Two-electron density-matrix bounds for FPB⁻, (8e, 7o)

The model geometry is Cs, with these bond lengths in Å: B–P 1.85; P–F 1.70. Angle: F–P–B 103°. H is the Coulomb Hamiltonian of 8 electrons in the 7 natural orbitals of a ¹A′ CASSCF/cc-pVDZ solution, with 11 inner orbitals (9 a′, 2 a″) kept full. This finite model is defined by its integrals in double precision, and its lower bounds say nothing about the continuum.

Orbitals (Cs labels; main atomic weights):
1 (a′): on P; P 3p 50%, P 3s 41%
2 (a′): σ(P–F); F 2p 73%, P 3p 20%
3 (a″): π(B–P); P 3p 69%, B 2p 29%
4 (a′): on B; B 2s 68%, B 2p 30%
5 (a′): B 2p
6 (a″): π*(B–P); B 2p 65%, P 3p 29%
7 (a′): σ*(P–F); P 3p 52%, F 2p 14%, non-valence 22%

The determinant Φ with occupations |2222000⟩ lies at −464.7710 hartree. E is H's lowest singlet eigenvalue, in millihartree (mEh) from there, and −E will be called the correlation energy. How closely does each positivity condition bound E, and what does it forbid?

Energy bounds are rounded outwards (lower ones down, upper ones up). The gaps and percentages that follow come from the printed numbers, and are rounded down where marked ≥.

⟨H⟩ is linear in the one- and two-electron density matrices (the moments), so its minimum under conditions that every state obeys is a lower bound, here certified in interval arithmetic. The minimizing moments are called the optimum. With annihilators a, occupations n = a†a and their total N, ⟨B†B⟩ ≥ 0 for any linear combination B of monomials aa (D), a†a† (Q) or a†a (G). For aaa (T1) or a†aa (T2), the three-electron terms cancel in ⟨B†B + BB†⟩ ≥ 0. The moments are spin-invariant, and obey the sum rules ⟨X(N − 8)⟩ = ⟨XS_z⟩ = 0 for X = 1 or a†a. So the 8 electrons form 10 singlet and 18 triplet pairs, and the 6 holes 6 and 9. The 365 distinct moments fill blocks of these sizes.
operators | A′ | A″
D, Q, spin 0 | 18 | 10
D, Q, spin 1 | 11 | 10
G, spin 0 | 29 | 20
G, spin 1 | 29 | 20
T1, spin 1/2 | 60 | 52
T1, spin 3/2 | 15 | 20
T2, spin 1/2 | 185 | 158
T2, spin 3/2 | 75 | 72

H couples Φ by V = 90 mEh to a function with occupations |2220200⟩ that lies Δ = 398 above it, so those two alone reach about Δ/2 − √(V² + Δ²/4) = −19. Full CI (260 ¹A′ functions) gives a state Ψ with the leading weights |2222000⟩ 0.913, |2220200⟩ 0.041, |2202020⟩ 0.026, |2022002⟩ 0.0093, |2220020⟩ 0.0031, |0222020⟩ 0.0014 and occupations 1.995, 1.978, 1.942, 1.907, 0.089, 0.067, 0.022. Ψ proves E ≤ −61.6660 and is numerically exact, so a lower bound's gap to that is its own slack. Among cheaper upper bounds, CISD (51 functions) gives −58.3, CISDT (134 functions) gives −58.5 and CISDTQ (222 functions) gives −61.617.

In the ladder, Pauli caps each spin orbital at one electron. An eigenvalue is the least value of a condition's mean square over B with coefficients of norm 1, and the last column has those below −10⁻⁵ of the next two conditions, at each optimum.
conditions | E ≥ | gap | gap over −E | seconds | eigenvalues
D | −4029 | 3967.334 | 6434% | 0.08 | Q −3.0, G −12
D+Pauli | −2387 | 2325.334 | 3771% | 0.09 | Q −1.0, G −6.0
DQ | −296 | 234.334 | 380% | 0.1 | G −1.4, T1 −0.46
DG | −77.21 | 15.544 | 25% | 0.2 | Q −0.062, T1 −0.061
DQG | −66.60 | 4.934 | 8.0% | 0.2 | T1 −0.012, T2 −0.018
DQG+T1 | −62.665 | 0.999 | 1.6% | 0.4 | T2 −0.0022
DQG+T2 | −61.7195 | 0.0535 | 0.087% | 2.5 | –
DQG+T1+T2 | −61.7193 | 0.0533 | 0.086% | 2.7 | –

D alone lets orbital 2 [σ(P–F)] hold 3.76 electrons, and Pauli closes 41% of the D gap.

The D+Pauli optimum violates Q, for example on orbital 4 [on B]. For B = a†₄↑a†₄↓, B†B = (1−n₄↑)(1−n₄↓) = 1 − n₄↑ − n₄↓ + n₄↑n₄↓ has the mean 0.046 in Ψ, but −0.997 in that optimum. In all, Q closes 90% of the D+Pauli gap. Imposing this inequality alone gives E ≥ −2098, or 14% of the gain from Q.

The DQ optimum violates G, for example on orbitals 1 [on P] and 4 [on B]. For B = a†₁↑a₄↓, B†B = (1−n₁↑)n₄↓ = n₄↓ − n₁↑n₄↓ has the mean 0.002 in Ψ, but −0.130 in that optimum. In all, G closes 98% of the DQ gap. Imposing this inequality alone gives E ≥ −294, or 0.9% of the gain from G. All of G on these 2 orbitals gives E ≥ −293, or 1.3% of that gain.

The DG optimum violates Q, for example on orbitals 3 [π(B–P)] and 6 [π*(B–P)]. Take B₁ = a†₆↑a†₆↓ and B₂ = a†₃↑a†₃↓.
rounded mean of | Ψ | DG
B₁†B₁ = (1−n₆↑)(1−n₆↓) = 1 − n₆↑ − n₆↓ + n₆↑n₆↓ | 0.965 | 0.934
B₂†B₂ = (1−n₃↑)(1−n₃↓) = 1 − n₃↑ − n₃↓ + n₃↑n₃↓ | 0.028 | 0.017
B₁†B₂ = a₆↓a₆↑a†₃↑a†₃↓ = a†₃↑a†₃↓a₆↓a₆↑ | −0.164 | −0.184
In the last column the cross term's size exceeds the Cauchy–Schwarz limit √(0.934×0.017) = 0.126. For B = B₁ + 4B₂, ⟨B†B⟩ = 0.934 + 16×0.017 − 8×0.184 = −0.266, against 0.101 in Ψ. In all, Q closes 68% of the DG gap. Imposing this 2×2 block alone gives E ≥ −76.56, or 6.1% of the gain from Q. All of Q on these 2 orbitals gives E ≥ −76.44, or 7.3% of that gain.

The DQG optimum violates T1, for example on orbitals 4 [on B], 5 [B 2p] and 6 [π*(B–P)]. Take B₁ = a₆↓a₆↑a₄↑ and B₂ = a₅↓a₅↑a₄↑ (braces are anticommutators).
rounded mean of | Ψ | DQG
{B₁†, B₁} = n₄↑n₆↑n₆↓ + (1−n₄↑)(1−n₆↑)(1−n₆↓) = 1 − n₄↑ − n₆↑ − n₆↓ + n₄↑n₆↑ + n₄↑n₆↓ + n₆↑n₆↓ | 0.070 | 0.057
{B₂†, B₂} = n₄↑n₅↑n₅↓ + (1−n₄↑)(1−n₅↑)(1−n₅↓) | 0.003 | 0.000
{B₁†, B₂} = [n₄↑ + (1−n₄↑)]a†₆↑a†₆↓a₅↓a₅↑ = a†₆↑a†₆↓a₅↓a₅↑ | 0.012 | 0.019
In the last column B₂ has a mean square of about zero, which by Cauchy–Schwarz leaves no room for such a cross term. For B = B₁ − 2B₂, ⟨B†B + BB†⟩ = 0.057 + 4×0.000 − 4×0.019 = −0.019, against 0.034 in Ψ. In all, T1 closes 80% of the DQG gap. Imposing this 2×2 block alone gives E ≥ −66.34, or 6.6% of the gain from T1. All of T1 on these 3 orbitals gives E ≥ −66.02, or 15% of that gain.

The DQG optimum violates T2, for example on orbitals 3 [π(B–P)], 4 [on B] and 5 [B 2p]. Take B₁ = a†₄↓a₅↑a₃↑ and B₂ = a†₃↓a₅↑a₄↑.
rounded mean of | Ψ | DQG
{B₁†, B₁} = n₃↑(1−n₄↓)n₅↑ + (1−n₃↑)n₄↓(1−n₅↑) = n₄↓ − n₃↑n₄↓ + n₃↑n₅↑ − n₄↓n₅↑ | 0.069 | 0.059
{B₂†, B₂} = (1−n₃↓)n₄↑n₅↑ + n₃↓(1−n₄↑)(1−n₅↑) | 0.004 | −0.002
{B₁†, B₂} = −[n₅↑ + (1−n₅↑)]a†₃↑a†₃↓a₄↓a₄↑ = −a†₃↑a†₃↓a₄↓a₄↑ | −0.010 | −0.016
The last column's −0.002 for B₂ is already impossible, and the cross term makes it worse. For B = B₁ + 3B₂, ⟨B†B + BB†⟩ = 0.059 − 9×0.002 − 6×0.016 = −0.055, against 0.045 in Ψ. In all, T2 closes 99% of the DQG gap. Imposing this 2×2 block alone gives E ≥ −66.36, or 4.9% of the gain from T2. All of T2 on these 3 orbitals gives E ≥ −65.81, or 16% of that gain.

The DQG+T1 optimum violates T2, for example on orbitals 1 [on P], 4 [on B] and 5 [B 2p]. Take B₁ = a†₅↓a₄↑a₁↑, B₂ = a†₄↓a₅↑a₁↑ and B₃ = a†₁↓a₅↑a₄↑.
rounded mean of | Ψ | DQG+T1
{B₁†, B₁} = n₁↑n₄↑(1−n₅↓) + (1−n₁↑)(1−n₄↑)n₅↓ = n₅↓ + n₁↑n₄↑ − n₁↑n₅↓ − n₄↑n₅↓ | 0.94983 | 0.94927
{B₂†, B₂} = n₁↑(1−n₄↓)n₅↑ + (1−n₁↑)n₄↓(1−n₅↑) | 0.04468 | 0.04440
{B₃†, B₃} = (1−n₁↓)n₄↑n₅↑ + n₁↓(1−n₄↑)(1−n₅↑) | 0.00333 | 0.00345
{B₁†, B₂} = −[n₁↑ + (1−n₁↑)]a†₄↑a†₄↓a₅↓a₅↑ = −a†₄↑a†₄↓a₅↓a₅↑ | 0.20227 | 0.20332
{B₁†, B₃} = [n₄↑ + (1−n₄↑)]a†₁↑a†₁↓a₅↓a₅↑ = a†₁↑a†₁↓a₅↓a₅↑ | −0.00528 | −0.00693
{B₂†, B₃} = −[n₅↑ + (1−n₅↑)]a†₁↑a†₁↓a₄↓a₄↑ = −a†₁↑a†₁↓a₄↓a₄↑ | −0.00309 | −0.00379
For B = B₁ − 5B₂ − 3B₃, the last column gives ⟨B†B + BB†⟩ = 0.94927 + 25×0.04440 + 9×0.00345 − 10×0.20332 + 6×0.00693 − 30×0.00379 = −0.01500, against 0.01308 in Ψ. In all, T2 closes 95% of the DQG+T1 gap. Imposing this 3×3 block alone gives E ≥ −62.655, or 1.1% of the gain from T2. All of T2 on these 3 orbitals gives E ≥ −62.648, or 1.8% of that gain.

The optima's moments, here and above, are uncertified. In this selection, n with no arrow counts both spins.
rounded mean of | Ψ | DQG+T1+T2 | DQG+T1 | DQG | DQ
n₁ | 1.995 | 1.995 | 1.994 | 1.991 | 1.549
n₂ | 1.978 | 1.978 | 1.977 | 1.976 | 1.537
n₃ | 1.942 | 1.942 | 1.941 | 1.931 | 1.596
n₄ | 1.907 | 1.907 | 1.905 | 1.897 | 1.066
n₅ | 0.089 | 0.089 | 0.092 | 0.102 | 0.949
n₆ | 0.067 | 0.068 | 0.069 | 0.078 | 0.845
n₇ | 0.022 | 0.022 | 0.023 | 0.024 | 0.458
a†₅↑a†₅↓a₄↓a₄↑ | −0.202 | −0.202 | −0.203 | −0.204 | −0.022
a†₆↑a†₆↓a₃↓a₃↑ | −0.164 | −0.164 | −0.164 | −0.168 | −0.095
a†₇↑a†₇↓a₂↓a₂↑ | −0.100 | −0.100 | −0.100 | −0.101 | −0.085

So −61.7193 ≤ E ≤ −61.6660. CISD provably holds at least 58.3/66.60 ≥ 87.5% of the correlation energy by DQG, and 58.3/61.7193 ≥ 94.4% by DQG+T1+T2.